H₈⁷⁺ as a cube: a lower bound from the local energy of a combination of Slater functions

An electron moves around these fixed nuclei, with positions (x, y, z) in bohr:
  1: charge 1 at (2, 2, 2)
  2: charge 1 at (−2, 2, 2)
  3: charge 1 at (−2, −2, 2)
  4: charge 1 at (2, −2, 2)
  5: charge 1 at (2, 2, −2)
  6: charge 1 at (−2, 2, −2)
  7: charge 1 at (−2, −2, −2)
  8: charge 1 at (2, −2, −2)
E is the ground-state energy. In atomic units, without the constant repulsion between the nuclei, H = −∇²/2 + V, where V is the sum over the nuclei of −(charge)/(distance from the nucleus). Write Δ for ∇².
A variational calculation with many Gaussians gives E ≈ −2.1574 (computed). The task is to prove a lower bound without a basis set.

Terms that are alike share a coefficient, and are written as sums:
  Σ is over all the nuclei
  Σ_K is over the pairs (1, 2), (1, 4), (1, 5), (2, 3), (2, 6), (3, 4), (3, 7), (4, 8), (5, 6), (5, 8), (6, 7) and (7, 8), 4.0 apart
  Σ_L is over the pairs (1, 3), (1, 6), (1, 8), (2, 4), (2, 5), (2, 7), (3, 6), (3, 8), (4, 5), (4, 7), (5, 7) and (6, 8), 5.7 apart
  Σ_M is over the pairs (1, 7), (2, 8), (3, 5) and (4, 6), 6.9 apart
  Σ_T is over the triples (1, 2, 3), (1, 2, 6), (1, 4, 3), (1, 4, 8), (1, 5, 6), (1, 5, 8), (2, 1, 4), (2, 1, 5), (2, 3, 4), (2, 3, 7), (2, 6, 5), (2, 6, 7), (3, 2, 6), (3, 4, 8), (3, 7, 6), (3, 7, 8), (4, 1, 5), (4, 3, 7), (4, 8, 5), (4, 8, 7), (5, 6, 7), (5, 8, 7), (6, 5, 8) and (6, 7, 8)
  Σ_U is over the triples (1, 3, 6), (1, 3, 8), (1, 6, 8), (2, 4, 5), (2, 4, 7), (2, 5, 7), (3, 6, 8) and (4, 5, 7)
Inside a sum, a, b and d are the electron's distances from the first, second and third nucleus. So |∇a| = 1 and Δa = 2/a, and c = ∇a·∇b is the cosine of the angle between the directions to the two nuclei. Also r² = x² + y² + z².

For a positive function P, which may have cusps but no kink across a surface, the local energy of φ = P is
  W = Hφ/φ = V − ΔP/(2P).
For any state ψ, integration by parts gives ⟨ψ|H − W|ψ⟩ = ∫|∇ψ − ψ∇φ/φ|²/2 ≥ 0, so E ≥ inf W (Barta's inequality). If P is a linear combination of fixed functions, W ≥ a given bound is one linear constraint on the coefficients for each point, so the best bound comes from linear programs, and needs no integrals. Only a few constraints are active. Adding a multiple of f to P changes W at the rate ((V − W)f − Δf/2)/P. The sum of these rates, weighted by the active constraints' Lagrange multipliers, is the rate at which the best bound starts to change, so it gives the coefficient's sign. The exception is an f that outgrows P far away, as a negative coefficient would then make P negative. Limits are for ε → 0⁺. Where W diverges, the constraint is that its leading coefficient is not negative, and the rates are those of that coefficient. The rates use the printed coefficients. Multipliers and optimized values are only computed. The multipliers add up to 1, apart from those where W diverges, and negligible ones are left out. “Proved” means that P > 0 and W ≥ the bound were verified for all configurations by interval arithmetic on boxes, with 1/r as a coordinate far away, and with each pole bounded through its coefficient. Proved bounds are rounded down, and the gaps and their percentages come from the bounds and E as printed.

Far away, W tends to −k²/2 if P falls off as exp(−kr), so the bound can only approach E if k ≤ √(−2E) ≈ 2.08. Start with equal orbitals on all the nuclei, P = Σ(exp(−1.8a)). At a nucleus, W has a pole with coefficient 1.8/P minus the charge. For one nucleus of each kind:
  nucleus 1: P ≈ 1.002, coefficient 0.796
No pole is negative, and E ≥ −3.41 is proved, which leaves a gap of 1.3 to the computed E. W is lowest at (0, 0, 0), 3.5 from nuclei 1, 2, 3, 4, 5, 6, 7 and 8, which is constraint (1).

Each new term comes from a scan of simple ones, with exponents and constants sized from the variational calculation. Every candidate in turn is added, with all the coefficients roughly optimized, and is set aside if that fails or makes them very large. One of the rest is picked by how close its bound comes to the computed E, with a penalty for a long formula. The other candidates shown are sampled afterwards, favouring those that gain, but leaving out any that beat it or nearly tie. Pairs of the candidates shown are tried too, though some may be skipped. A pair is kept only if it looks clearly better than those tried that include the term picked and have no tiny coefficient. The search also tries dropping a term that it added earlier. These tries are reported only when they are adopted.

Round 1. About 60 candidates are tried for a term βf, including these:
  f = Σ_M(exp(−0.9a − 0.9b)/(a + b)), Δf = Σ_M((−1.8/(a(a + b)) − 1.8/(b(a + b)) + 1.62(1 + c)/(a + b) − 2/(a(a + b)²) − 2/(b(a + b)²) + 3.6(1 + c)/(a + b)² + 4(1 + c)/(a + b)³) exp(−0.9a − 0.9b)).
  f = Σ_K(exp(−1.8b)/(5 + a) + exp(−1.8a)/(5 + b)), Δf = Σ_K((−3.6/(a(5 + b)) + 3.24/(5 + b) − 2/(b(5 + b)²) + 3.6c/(5 + b)² + 2/(5 + b)³) exp(−1.8a) + (−3.6/(b(5 + a)) + 3.24/(5 + a) − 2/(a(5 + a)²) + 3.6c/(5 + a)² + 2/(5 + a)³) exp(−1.8b)).
  f = Σ_K((a − b)² exp(−0.9a − 0.9b)), Δf = Σ_K((4(a − b)/a − 1.8(a − b)²/a − 4(a − b)/b − 1.8(a − b)²/b + 4(1 − c) + 1.62(1 + c)(a − b)²) exp(−0.9a − 0.9b)).
  f = Σ_M((a − b)² exp(−0.9a − 0.9b)), Δf = Σ_M((4(a − b)/a − 1.8(a − b)²/a − 4(a − b)/b − 1.8(a − b)²/b + 4(1 − c) + 1.62(1 + c)(a − b)²) exp(−0.9a − 0.9b)).
  f = Σ_K((a + b)² exp(−0.9a − 0.9b)), Δf = Σ_K((4(a + b)/a − 1.8(a + b)²/a + 4(a + b)/b − 1.8(a + b)²/b + 4(1 + c) − 7.2(1 + c)(a + b) + 1.62(1 + c)(a + b)²) exp(−0.9a − 0.9b)). It outgrows P far away, so β ≥ 0.
  f = Σ_L((a + b) exp(−0.9a − 0.9b)), Δf = Σ_L((2/a − 1.8(a + b)/a + 2/b − 1.8(a + b)/b − 3.6(1 + c) + 1.62(1 + c)(a + b)) exp(−0.9a − 0.9b)). It outgrows P far away, so β ≥ 0.
  f = Σ_L((a + b)² exp(−0.9a − 0.9b)), Δf = Σ_L((4(a + b)/a − 1.8(a + b)²/a + 4(a + b)/b − 1.8(a + b)²/b + 4(1 + c) − 7.2(1 + c)(a + b) + 1.62(1 + c)(a + b)²) exp(−0.9a − 0.9b)). It outgrows P far away, so β ≥ 0.
With all the coefficients optimized again:
  f | rate at (1) | best β | bound
  Σ_M(exp(−0.9a − 0.9b)/(a + b)) | 0.12 | 2200 | −2.65
  Σ_K(exp(−1.8b)/(5 + a) + exp(−1.8a)/(5 + b)) | −0.018 | −2.0 | −3.28
  Σ_K((a − b)² exp(−0.9a − 0.9b)) | −2.0 | −0.17 | −3.07
  Σ_M((a − b)² exp(−0.9a − 0.9b)) | −2 | −0.099 | −3.30
  Σ_K((a + b)² exp(−0.9a − 0.9b)) | 73 | 0.73 | −2.42
  Σ_L((a + b) exp(−0.9a − 0.9b)) | 12 | 4.0 | −2.28
  Σ_L((a + b)² exp(−0.9a − 0.9b)) | 89 | 0.61 | −2.34
Keep Σ_L((a + b) exp(−0.9a − 0.9b)), so that P = Σ(exp(−1.8a)) + β Σ_L((a + b) exp(−0.9a − 0.9b)).
With β = 4, E ≥ −2.285 is proved, which leaves a gap of 0.13.
At the optimum, the active constraint is:
  (1) (2.93, 1.7, 2.94), 1.4 from nucleus 1: multiplier 1

Round 2. About 60 candidates are tried for a term γf, including these:
  f = Σ_L((a − b) exp(−1.8a) + (b − a) exp(−1.8b)), Δf = Σ_L((2/a − 2/b − 7.2 + 3.6b/a + 3.24a − 3.24b + 3.6c) exp(−1.8a) + (−2/a + 2/b − 7.2 + 3.6a/b − 3.24a + 3.24b + 3.6c) exp(−1.8b)).
  f = Σ_L(ab exp(−1.5a − 1.5b)), Δf = Σ_L((2a/b + 2b/a − 6a − 6b + 2c + 4.5ab − 3ac − 3bc + 4.5abc) exp(−1.5a − 1.5b)).
  f = Σ_M(ab exp(−0.9a − 0.9b)), Δf = Σ_M((2a/b + 2b/a − 1.8a(2 + c) − 1.8b(2 + c) + 2c + 1.62ab(1 + c)) exp(−0.9a − 0.9b)). It outgrows P far away, so γ ≥ 0.
  f = Σ_K((a² − b²) exp(−3a) + (b² − a²) exp(−3b)), Δf = Σ_K((−18a + 6b²/a + 9a² − 9b² + 12bc) exp(−3a) + (6a²/b − 18b − 9a² + 12ac + 9b²) exp(−3b)).
  f = Σ_M(exp(−0.9a − 0.9b)), Δf = Σ_M((−1.8/a − 1.8/b + 1.62(1 + c)) exp(−0.9a − 0.9b)).
  f = Σ_K(exp(−0.9a − 0.9b)), Δf = Σ_K((−1.8/a − 1.8/b + 1.62(1 + c)) exp(−0.9a − 0.9b)).
  f = Σ_U(abd exp(−0.6a − 0.6b − 0.6d)). It outgrows P far away, so γ ≥ 0.
With all the coefficients optimized again:
  f | rate at (1) | best γ | bound
  Σ_L((a − b) exp(−1.8a) + (b − a) exp(−1.8b)) | −0.033 | no gain (meaning under about 1% of what is left to gain)
  Σ_L(ab exp(−1.5a − 1.5b)) | −0.00085 | −53 | −2.256
  Σ_M(ab exp(−0.9a − 0.9b)) | 0.0042 | 1.4 | −2.282
  Σ_K((a² − b²) exp(−3a) + (b² − a²) exp(−3b)) | 7.8 | 0.0052 | −2.258
  Σ_M(exp(−0.9a − 0.9b)) | −0.00066 | −3.0 | −2.283
  Σ_K(exp(−0.9a − 0.9b)) | 0.00077 | no gain
  Σ_U(abd exp(−0.6a − 0.6b − 0.6d)) | 0.094 | 0.13 | −2.280
Keep Σ_L(ab exp(−1.5a − 1.5b)), so that P = Σ(exp(−1.8a)) + β Σ_L((a + b) exp(−0.9a − 0.9b)) + γ Σ_L(ab exp(−1.5a − 1.5b)).
With γ = −50 and β = 5.2, E ≥ −2.257 is proved, which leaves a gap of 0.10.

Round 3. So far k = 1.8. Try other values in P = Σ(exp(−ka)) + β Σ_L((a + b) exp(−0.5ka − 0.5kb)) + γ Σ_L(ab exp(−1.5a − 1.5b)), optimizing the coefficients for each:
  k = 1.4: −2.302
  k = 1.6: set aside (meaning that the optimization failed, or made a coefficient far larger)
  k = 1.8: −2.256
  k = 1.9: set aside
  k = 2: set aside
So k stays at 1.8.

Round 4. About 60 candidates are tried for a term δf, including these:
  f = Σ_L(exp(−0.9a − 0.9b)/(a + b)), Δf = Σ_L((−1.8/(a(a + b)) − 1.8/(b(a + b)) + 1.62(1 + c)/(a + b) − 2/(a(a + b)²) − 2/(b(a + b)²) + 3.6(1 + c)/(a + b)² + 4(1 + c)/(a + b)³) exp(−0.9a − 0.9b)).
  f = Σ_K((a + b)² exp(−0.9a − 0.9b)). It outgrows P far away, so δ ≥ 0.
  f = Σ_M(exp(−0.9a − 1.8b) + exp(−1.8a − 0.9b)), Δf = Σ_M((−1.8/a − 3.6/b + 4.05 + 3.24c) exp(−0.9a − 1.8b) + (−3.6/a − 1.8/b + 4.05 + 3.24c) exp(−1.8a − 0.9b)).
  f = Σ(a² exp(−3a)), Δf = Σ((6 − 18a + 9a²) exp(−3a)).
  f = Σ_K(exp(−0.9a − 1.8b) + exp(−1.8a − 0.9b)), Δf = Σ_K((−1.8/a − 3.6/b + 4.05 + 3.24c) exp(−0.9a − 1.8b) + (−3.6/a − 1.8/b + 4.05 + 3.24c) exp(−1.8a − 0.9b)).
  f = Σ(exp(−1.8a)/(5 + a)), Δf = Σ((−3.6/(a(5 + a)) + 3.24/(5 + a) − 2/(a(5 + a)²) + 3.6/(5 + a)² + 2/(5 + a)³) exp(−1.8a)).
  f = Σ_M(exp(−0.9a − 0.9b)).
With all the coefficients optimized again:
  f | best δ | bound
  Σ_L(exp(−0.9a − 0.9b)/(a + b)) | −26 | −2.253
  Σ_K((a + b)² exp(−0.9a − 0.9b)) | 0.13 | −2.239
  Σ_M(exp(−0.9a − 1.8b) + exp(−1.8a − 0.9b)) | no gain
  Σ(a² exp(−3a)) | 0.65 | −2.222
  Σ_K(exp(−0.9a − 1.8b) + exp(−1.8a − 0.9b)) | −0.43 | −2.251
  Σ(exp(−1.8a)/(5 + a)) | −3.5 | −2.203
  Σ_M(exp(−0.9a − 0.9b)) | no gain
Keep Σ(exp(−1.8a)/(5 + a)), so that P = Σ(exp(−1.8a)) + β Σ_L((a + b) exp(−0.9a − 0.9b)) + γ Σ_L(ab exp(−1.5a − 1.5b)) + δ Σ(exp(−1.8a)/(5 + a)).
With δ = −3.5, γ = −21 and β = 2.97, E ≥ −2.203 is proved, which leaves a gap of 0.046.
At the optimum, the active constraints are:
  (1) (1.23, 0, 0), 2.9 from nuclei 1, 4, 5 and 8: multiplier 0.65
  (2) (0, 0, 0), 3.5 from nuclei 1, 2, 3, 4, 5, 6, 7 and 8: multiplier 0.23
  (3) (2.5, 1.8, 2.5), 0.73 from nucleus 1: multiplier 0.09
  (4) (2.3, 2.3, 2.3), 0.52 from nucleus 1: multiplier 0.03

Round 5. About 60 candidates are tried for a term ηf, including these:
  f = Σ_T(abd exp(−0.6a − 0.6b − 0.6d)). It outgrows P far away, so η ≥ 0.
  f = Σ(a² exp(−6a)), Δf = Σ((6 − 36a + 36a²) exp(−6a)).
  f = Σ_K(exp(−1.5a − 1.5b)), Δf = Σ_K((−3/a − 3/b + 4.5 + 4.5c) exp(−1.5a − 1.5b)).
  f = Σ_M(exp(−0.9a − 0.9b)/(a + b)).
With all the coefficients optimized again:
  f | rates at (1), (2), (3), (4) | weighted sum | best η | bound
  Σ_T(abd exp(−0.6a − 0.6b − 0.6d)) | 0.64, 0.54, −1.0, −1.8 | 0.40 | no gain
  Σ(a² exp(−6a)) | −0.000026, −0.0000030, 0.011, 0.17 | 0.0061 | no gain
  Σ_K(exp(−1.5a − 1.5b)) | −0.0030, −0.0021, −0.0062, −0.010 | −0.0033 | −0.89 | −2.200
  Σ_M(exp(−0.9a − 0.9b)/(a + b)) | 0.00071, 0.0014, −0.00035, −0.00046 | 0.00074 | 22 | −2.195
Keep Σ_M(exp(−0.9a − 0.9b)/(a + b)), so that P = Σ(exp(−1.8a)) + β Σ_L((a + b) exp(−0.9a − 0.9b)) + γ Σ_L(ab exp(−1.5a − 1.5b)) + δ Σ(exp(−1.8a)/(5 + a)) + η Σ_M(exp(−0.9a − 0.9b)/(a + b)).
With η = 20, δ = −3.66, γ = −15 and β = 2.46, E ≥ −2.196 is proved, which leaves a gap of 0.039.
At the optimum, the active constraints are:
  (1) (0.79, 1.56, 1.56), 1.4 from nucleus 1: multiplier 0.61
  (2) (1.08, 2.31, 2.31), 1.0 from nucleus 1: multiplier 0.33
  (3) (1.2, 1.2, 1.2), 1.4 from nucleus 1: multiplier 0.04
  (4) (2.09, 2.09, 2.09), 0.16 from nucleus 1: multiplier 0.02

Round 6. About 55 candidates are tried for a term ζf, including these:
  f = Σ_L(b exp(−1.8a) + a exp(−1.8b)), Δf = Σ_L((2/b − 3.6b/a + 3.24b − 3.6c) exp(−1.8a) + (2/a − 3.6a/b + 3.24a − 3.6c) exp(−1.8b)).
  f = exp(−1.8√(10 + r²)), Δf = (3.24r²/(10 + r²) + 1.8r²/((10 + r²)√(10 + r²)) − 5.4/√(10 + r²)) exp(−1.8√(10 + r²)).
  f = Σ_K(ab exp(−1.5a − 1.5b)), Δf = Σ_K((2a/b + 2b/a − 6a − 6b + 2c + 4.5ab − 3ac − 3bc + 4.5abc) exp(−1.5a − 1.5b)).
  f = Σ(exp(−3a)), Δf = Σ((9 − 6/a) exp(−3a)).
  f = Σ_K((a + b) exp(−0.9a − 0.9b)), Δf = Σ_K((2/a − 1.8(a + b)/a + 2/b − 1.8(a + b)/b − 3.6(1 + c) + 1.62(1 + c)(a + b)) exp(−0.9a − 0.9b)).
With all the coefficients optimized again:
  f | rates at (1), (2), (3), (4) | weighted sum | best ζ | bound
  Σ_L(b exp(−1.8a) + a exp(−1.8b)) | −3.51, −1.81, −3.32, 126 | −0.35 | −0.0038 | −2.195
  exp(−1.8√(10 + r²)) | −0.00051, −0.00060, −0.00029, −0.0023 | −0.00057 | −5.0 | −2.193
  Σ_K(ab exp(−1.5a − 1.5b)) | 0.012, 0.019, 0.0030, −0.18 | 0.010 | 1.1 | −2.187
  Σ(exp(−3a)) | −0.13, −0.35, −0.12, 12 | 0.040 | 0.074 | −2.193
  Σ_K((a + b) exp(−0.9a − 0.9b)) | 0.041, 0.14, −0.0066, −1.2 | 0.047 | 0.60 | −2.182
Some of their pairs, including the one that looked best, as ζf + κg:
  f | g | best ζ, κ | bound
  Σ(exp(−3a)) | Σ_K((a + b) exp(−0.9a − 0.9b)) | 0.027, 0.63 | −2.180
  Σ_L(b exp(−1.8a) + a exp(−1.8b)) | Σ_K((a + b) exp(−0.9a − 0.9b)) | 0.0022, 0.81 | −2.180
  Σ_L(b exp(−1.8a) + a exp(−1.8b)) | Σ(exp(−3a)) | 0.0019, 0.10 | −2.193
  Σ_K(ab exp(−1.5a − 1.5b)) | Σ(exp(−3a)) | 1.1, 0.087 | −2.175
Keep Σ_K(ab exp(−1.5a − 1.5b)) and Σ(exp(−3a)), so that P = Σ(exp(−1.8a)) + β Σ_L((a + b) exp(−0.9a − 0.9b)) + γ Σ_L(ab exp(−1.5a − 1.5b)) + δ Σ(exp(−1.8a)/(5 + a)) + η Σ_M(exp(−0.9a − 0.9b)/(a + b)) + ζ Σ_K(ab exp(−1.5a − 1.5b)) + κ Σ(exp(−3a)).
With κ = 0.09, ζ = 1, η = 70, δ = −4.5, γ = −2.8 and β = 0.977, E ≥ −2.1755 is proved, which leaves a gap of 0.018.

In all, P = Σ(exp(−1.8a)) + 0.977 Σ_L((a + b) exp(−0.9a − 0.9b)) − 2.8 Σ_L(ab exp(−1.5a − 1.5b)) − 4.5 Σ(exp(−1.8a)/(5 + a)) + 70 Σ_M(exp(−0.9a − 0.9b)/(a + b)) + Σ_K(ab exp(−1.5a − 1.5b)) + 0.09 Σ(exp(−3a))
gives E ≥ −2.1755. The gap is 0.84% of the binding energy, −E.